Six particles of charge −1 and two of charge 2 in a parabolic dot, at coupling 0.01

In the 3D continuum and in oscillator units, H = Σ (pᵢ² + rᵢ²)/2 + 0.01Σ qᵢqⱼ/rᵢⱼ, with each pair counted once, q = −1 for six particles and q = 2 for two, and no exchange symmetry imposed. Bound the lowest energy E.

Final and intermediate bounds are rounded outwards (lower ones down, upper ones up). Gaps come from the printed numbers.

1. Hall and Post's identity. Σ pᵢ² = ((Σ pᵢ)² + Σ (pᵢ − pⱼ)²)/8, and the same holds for positions. A pair has r = rᵢⱼ, −i∇ = (pᵢ − pⱼ)/2 and g = 4qᵢqⱼ times the coupling. H is the centre of mass, at 3/2, plus 1/4 of a sum over pairs of h = −∇² + r²/4 + g/r, with g = 0.04 for 15 −− pairs, 0.16 for one ++ pair and −0.08 for twelve +− pairs. Replacing each h by its lowest level bounds E from below. That is an s level, so only s levels count here. At g = 0 the first two are 3/2 and 7/2. In the first, ⟨1/r⟩ = √(2/π), which is between 0.79788 and 0.79789, ⟨r⟩ is twice that, and 1/r has the variance 1 − 2/π < 0.3634.

2. Shared kinetic energy and Bazley. An attraction can take a share t of the kinetic energy, which makes a hydrogen atom at −g²/(4t) and leaves an oscillator scaled by √(1 − t). By Cauchy–Schwarz, a repulsion lifts the lowest level by at least g/⟨r⟩, up to the next s level (Bazley).
g = 0.04: h ≥ 1.5 + min(0.04/(2·0.79789), 2) ≥ 1.525066
g = 0.16: h ≥ 1.5 + min(0.16/(2·0.79789), 2) ≥ 1.600264
g = −0.08: h ≥ 1.5·√0.954 − 0.08²/(4·0.046) ≥ 1.430311
So E ≥ 3/2 + (15/4)·1.525066 + (1/4)·1.600264 + 3·1.430311 ≥ 11.90999.

3. Temple's inequality. In the ground state at g = 0, h has the mean 3/2 + g√(2/π) and the variance g²(1 − 2/π). If the mean is below the second s level, the lowest is at least mean − variance/(second − mean). A repulsion only raises levels, and for an attraction, Weyl's inequality bounds the second s level by the oscillator's second plus the atom's first.
g = 0.04: the second s level is at least 3.5, and the mean is between 1.531915 and 1.531916, so h ≥ 1.531915 − 0.3634·0.04²/(3.5 − 1.531916) ≥ 1.531619.
g = 0.16: the second s level is at least 3.5, and the mean is between 1.627661 and 1.627662, so h ≥ 1.627661 − 0.3634·0.16²/(3.5 − 1.627662) ≥ 1.622692.
g = −0.08: the second s level is at least 3.5·√0.97 − 0.08²/(4·0.03) ≥ 3.393, and the mean is between 1.436169 and 1.436170, so h ≥ 1.436169 − 0.3634·0.08²/(3.393 − 1.436170) ≥ 1.434980.
So E ≥ 3/2 + (15/4)·1.531619 + (1/4)·1.622692 + 3·1.434980 ≥ 11.95418.

4. A squeezed Gaussian. Any state's mean energy bounds E from above. Take the ground state without charges, and multiply the variance of each relative (Jacobi) mode by some u, which makes its energy 0.75(u + 1/u). A pair whose variance is multiplied by s has ⟨1/r⟩ = √(2/π)/√s. A like pair has its group's factor. The variance of a +− pair comes from each particle's offset from its group's centre, with the share (n − 1)/(2n) for a group of n, and the rest from the centres' separation. Take u = 1.003 for the five modes within the negative charges, 0.99 for the mode within the positive charges and 0.98 for the motion of one sign against the other. A +− pair's variance is then multiplied by (5/12)·1.003 + (1/4)·0.99 + (1/3)·0.98 = 2381/2400.
The relative oscillators give 0.75·(5·(1.003 + 1/1.003) + 0.99 + 1/0.99 + 0.98 + 1/0.98) ≤ 10.500416, and the charges 0.01·√(2/π)·(15/√1.003 + 4/√0.99 − 24/√(2381/2400)) ≤ −0.040675. So E ≤ 3/2 + 10.500416 − 0.040675 ≤ 11.95975.

Result: 11.95418 ≤ E ≤ 11.95975. Relative to the attraction in the free ground state, 12·0.02·√(2/π) ≈ 0.191, the gaps are 26.1% (shared kinetic energy and Bazley) and 2.9% (Temple). So the charges lower the energy from 12.

Second case. H = Σ (pᵢ² + rᵢ²)/2 + 0.03Σ qᵢqⱼ/rᵢⱼ, with each pair counted once, q = −1 for six particles and q = 2 for two, and no exchange symmetry imposed.

1. Hall and Post's identity. H is the centre of mass, at 3/2, plus 1/4 of a sum over pairs of h = −∇² + r²/4 + g/r, with g = 0.12 for 15 −− pairs, 0.48 for one ++ pair and −0.24 for twelve +− pairs.

2. Shared kinetic energy and Bazley.
g = 0.12: h ≥ 1.5 + min(0.12/(2·0.79789), 2) ≥ 1.575198
g = 0.48: h ≥ 1.5 + min(0.48/(2·0.79789), 2) ≥ 1.800793
g = −0.24: h ≥ 1.5·√0.87 − 0.24²/(4·0.13) ≥ 1.288337
So E ≥ 3/2 + (15/4)·1.575198 + (1/4)·1.800793 + 3·1.288337 ≥ 11.72220.

3. Temple's inequality.
g = 0.12: the second s level is at least 3.5, and the mean is between 1.595746 and 1.595747, so h ≥ 1.595746 − 0.3634·0.12²/(3.5 − 1.595747) ≥ 1.592997.
g = 0.48: the second s level is at least 3.5, and the mean is between 1.882984 and 1.882985, so h ≥ 1.882984 − 0.3634·0.48²/(3.5 − 1.882985) ≥ 1.831205.
g = −0.24: the second s level is at least 3.5·√0.91 − 0.24²/(4·0.09) ≥ 3.178, and the mean is between 1.308507 and 1.308508, so h ≥ 1.308507 − 0.3634·0.24²/(3.178 − 1.308508) ≥ 1.297310.
So E ≥ 3/2 + (15/4)·1.592997 + (1/4)·1.831205 + 3·1.297310 = 11.82347.

4. A squeezed Gaussian. Take u = 1.007 for the five modes within the negative charges, 0.98 for the mode within the positive charges and 0.94 for the motion of one sign against the other. A +− pair's variance is then multiplied by (5/12)·1.007 + (1/4)·0.98 + (1/3)·0.94 = 2347/2400.
The relative oscillators give 0.75·(5·(1.007 + 1/1.007) + 0.98 + 1/0.98 + 0.94 + 1/0.94) ≤ 10.503361, and the charges 0.03·√(2/π)·(15/√1.007 + 4/√0.98 − 24/√(2347/2400)) ≤ −0.126410. So E ≤ 3/2 + 10.503361 − 0.126410 ≤ 11.87696.

Result: 11.82347 ≤ E ≤ 11.87696. Relative to the attraction in the free ground state, 12·0.06·√(2/π) ≈ 0.574, the gaps are 27.0% (shared kinetic energy and Bazley) and 9.3% (Temple). So the charges lower the energy from 12.

Third case. H = Σ (pᵢ² + rᵢ²)/2 + 0.06Σ qᵢqⱼ/rᵢⱼ, with each pair counted once, q = −1 for six particles and q = 2 for two, and no exchange symmetry imposed.

1. Hall and Post's identity. H is the centre of mass, at 3/2, plus 1/4 of a sum over pairs of h = −∇² + r²/4 + g/r, with g = 0.24 for 15 −− pairs, 0.96 for one ++ pair and −0.48 for twelve +− pairs.

2. Shared kinetic energy and Bazley.
g = 0.24: h ≥ 1.5 + min(0.24/(2·0.79789), 2) ≥ 1.65039
g = 0.96: h ≥ 1.5 + min(0.96/(2·0.79789), 2) ≥ 2.10158
g = −0.48: h ≥ 1.5·√0.74 − 0.48²/(4·0.26) ≥ 1.06881
So E ≥ 3/2 + (15/4)·1.65039 + (1/4)·2.10158 + 3·1.06881 ≥ 11.4207.

3. Temple's inequality.
g = 0.24: the second s level is at least 3.5, and the mean is between 1.69149 and 1.69150, so h ≥ 1.69149 − 0.3634·0.24²/(3.5 − 1.69150) ≥ 1.67991.
g = 0.96: the second s level is at least 3.5, and the mean is between 2.26596 and 2.26597, so h ≥ 2.26596 − 0.3634·0.96²/(3.5 − 2.26597) ≥ 1.99456, and step 2's value stays.
g = −0.48: the second s level is at least 3.5·√0.83 − 0.48²/(4·0.17) ≥ 2.849, and the mean is between 1.11701 and 1.11702, so h ≥ 1.11701 − 0.3634·0.48²/(2.849 − 1.11702) ≥ 1.06866, and step 2's value stays.
So E ≥ 3/2 + (15/4)·1.67991 + (1/4)·2.10158 + 3·1.06881 ≥ 11.5314.

4. A squeezed Gaussian. Take u = 1.01 for the five modes within the negative charges, 0.97 for the mode within the positive charges and 0.9 for the motion of one sign against the other. A +− pair's variance is then multiplied by (5/12)·1.01 + (1/4)·0.97 + (1/3)·0.9 = 289/300.
The relative oscillators give 0.75·(5·(1.01 + 1/1.01) + 0.97 + 1/0.97 + 0.9 + 1/0.9) ≤ 10.50941, and the charges 0.06·√(2/π)·(15/√1.01 + 4/√0.97 − 24/√(289/300)) ≤ −0.26165. So E ≤ 3/2 + 10.50941 − 0.26165 ≤ 11.7478.

Result: 11.5314 ≤ E ≤ 11.7478. Relative to the attraction in the free ground state, 12·0.12·√(2/π) ≈ 1.15, the gaps are 28.4% (shared kinetic energy and Bazley) and 18.8% (Temple). So the charges lower the energy from 12.